The hyperfine ground state of an organic radical with 23 nuclei

A spin 1/2, S₁, has H = Σ A S₁·I (model values, MHz) with 1 × ³¹P (I = 1/2, A = 50), 2 × ¹⁹F (I = 1/2, A = 40), 4 × ²H (I = 1, A = 24), 4 × ¹⁹F (I = 1/2, A = 20), 3 × ¹⁹F (I = 1/2, A = 15), 4 × ²H (I = 1, A = 5), 1 × ²H (I = 1, A = 4) and 4 × ¹H (I = 1/2, A = −10). Bound the lowest energy E₀.

Bounds are rounded outwards (lower ones down, upper ones up), term by term in the sums for δ. Errors come from the printed bounds.

E₀ is at least the sum of the minima of H's parts, and for spins a ≤ b a dot product lies between −a(b+1) and ab. Nucleus by nucleus, E₀ ≥ −50×(1/2)×(1/2 + 1) − 2×40×(1/2)×(1/2 + 1) − 4×24×(1/2)×(1 + 1) − 4×20×(1/2)×(1/2 + 1) − 3×15×(1/2)×(1/2 + 1) − 4×5×(1/2)×(1 + 1) − 4×(1/2)×(1 + 1) − 4×10×(1/2)×(1/2) = −321.25.

Call the groups' total spins S₂ to S₉. A star of bonds has no sign problem, so by Perron–Frobenius the ground state has each at its largest size, K = 1/2 for S₂, 2×1/2 = 1 for S₃, 4×1 = 4 for S₄, 4×1/2 = 2 for S₅, 3×1/2 = 3/2 for S₆, 4×1 = 4 for S₇, 1 for S₈ and 4×1/2 = 2 for S₉. Lieb–Mattis gives its total spin, S = |1/2 + 1 + 4 + 2 + 3/2 + 4 + 1 − 2 − 1/2| = 23/2. The collinear state gives E₀ ≤ −(1/2)×(50×1/2 + 40×1 + 24×4 + 20×2 + 15×3/2 + 5×4 + 4×1 + 10×2) = −133.75, and group by group E₀ ≥ −50×(1/2)×(1/2 + 1) − 40×(1/2)×(1 + 1) − 24×(1/2)×(4 + 1) − 20×(1/2)×(2 + 1) − 15×(1/2)×(3/2 + 1) − 5×(1/2)×(4 + 1) − 4×(1/2)×(1 + 1) − 10×(1/2)×2 = −212.75.

Slice the couplings into nested layers, each with one coupling to a sum of spins S(…):
  10 S₁·S₂ ≥ −10×(1/2)×(1/2 + 1) = −7.5
  16 S₁·S(2,3) ≥ −16×(1/2)×(3/2 + 1) = −20
  4 S₁·S(2,3,4) ≥ −4×(1/2)×(11/2 + 1) = −13
  5 S₁·S(2,3,4,5) ≥ −5×(1/2)×(15/2 + 1) = −21.25
  10 S₁·S(2…6) ≥ −10×(1/2)×(9 + 1) = −50
  S₁·S(2…7) ≥ −1×(1/2)×(13 + 1) = −7
  4 S₁·S(2…8) ≥ −4×(1/2)×(14 + 1) = −30
  −10 S₁·S₉ ≥ −10×(1/2)×2 = −10
So E₀ ≥ −158.75.

The negative couplings give at least −10, and the positive ones can be treated better. For spin 1/2 and A > 0 the ground state has every group up and the central spin down, mixed with single flip-flops. Its energy is −ΣAK/2 − δ, where the secular equation reads δ = Σ A²K/(2ΣAK + 2δ − A). Here 2ΣAK = 495 and A²K = 50²×1/2 = 1250, 40²×1 = 1600, 24²×4 = 2304, 20²×2 = 800, 15²×3/2 = 337.5, 5²×4 = 100, 4²×1 = 16. The right side falls with δ, so upper and lower bounds alternate, starting from half the largest A:
  δ ≤ 25 gives δ ≥ 1250/495 + 1600/505 + 2304/521 + 800/525 + 337.5/530 + 100/540 + 16/541 ≥ 2.52 + 3.16 + 4.42 + 1.52 + 0.63 + 0.18 + 0.02 = 12.45
  δ ≥ 12.45 gives δ ≤ 1250/469.9 + 1600/479.9 + 2304/495.9 + 800/499.9 + 337.5/504.9 + 100/514.9 + 16/515.9 ≤ 2.67 + 3.34 + 4.65 + 1.61 + 0.67 + 0.2 + 0.04 = 13.18
  δ ≤ 13.18 gives δ ≥ 1250/471.36 + 1600/481.36 + 2304/497.36 + 800/501.36 + 337.5/506.36 + 100/516.36 + 16/517.36 ≥ 2.651 + 3.323 + 4.632 + 1.595 + 0.666 + 0.193 + 0.03 = 13.09
  δ ≥ 13.09 gives δ ≤ 1250/471.18 + 1600/481.18 + 2304/497.18 + 800/501.18 + 337.5/506.18 + 100/516.18 + 16/517.18 ≤ 2.653 + 3.326 + 4.635 + 1.597 + 0.667 + 0.194 + 0.031 = 13.103
So E₀ ≥ −10 − (495/4 + 13.103) = −146.853.

From above, couple spins of sizes a and b to c (a ⊗ b → c), step by step. In a coupled state Sᵢ acts as gᵢS(X) (projection theorem), with g = 1 at first. Joining X to Y adds the energy G times the product S(X)·S(Y), where G = Σ A gᵢgⱼ over the bonds between them:
  Align S(2…6) to 9: g = 1/18 for spin 1/2, 1/9 for spin 1, 1/6 for spin 3/2, 2/9 for spin 2 and 4/9 for spin 4.
  S₁ with S(2…6), 1/2 ⊗ 9 → 17/2: product (80.75 − 0.75 − 90)/2 = −5, G = 50×(1/18) + 40×(1/9) + 24×(4/9) + 20×(2/9) + 15×(1/6) = 149/6, energy −745/6; g scales by (0.75 − 5)/80.75 = −1/19 and 20/19.
  S(1…6) with S₈, 17/2 ⊗ 1 → 19/2: product (99.75 − 80.75 − 2)/2 = 8.5, G = 4×(−1/19) = −4/19, energy −34/19; g scales by (80.75 + 8.5)/99.75 = 17/19 and 2/19.
  S(1…6,8) with S₉, 19/2 ⊗ 2 → 15/2: product (63.75 − 99.75 − 6)/2 = −21, G = −10×(−17/361) = 170/361, energy −3570/361; g scales by (99.75 − 21)/63.75 = 21/17 and −4/17.
  S(1…6,8,9) with S₇, 15/2 ⊗ 4 → 23/2: product (143.75 − 63.75 − 20)/2 = 30, G = 5×(−21/361) = −105/361, energy −3150/361.
So E₀ ≤ −745/6 − 34/19 − 3570/361 − 3150/361 < −144.57, with S = 23/2.

Diagonalizing 869 states certifies −146.65 ≤ E₀ ≤ −146.64 MHz. Measured from the upper end, and relative to the 12.89 that it gains below the collinear state, the errors are 1355% for nuclei, 513% for groups, 94% for layers, 1.7% for δ and 16% for the coupled state. At total Sᶻ = 23/2, ⟨Sᶻ⟩ ≈ −0.443 for S₁, 0.478 for S₂, 0.965 for S₃, 3.909 for S₄, 1.960 for S₅, 1.476 for S₆, 3.980 for S₇, 0.996 for S₈ and −1.823 for S₉, which add up to it apart from rounding.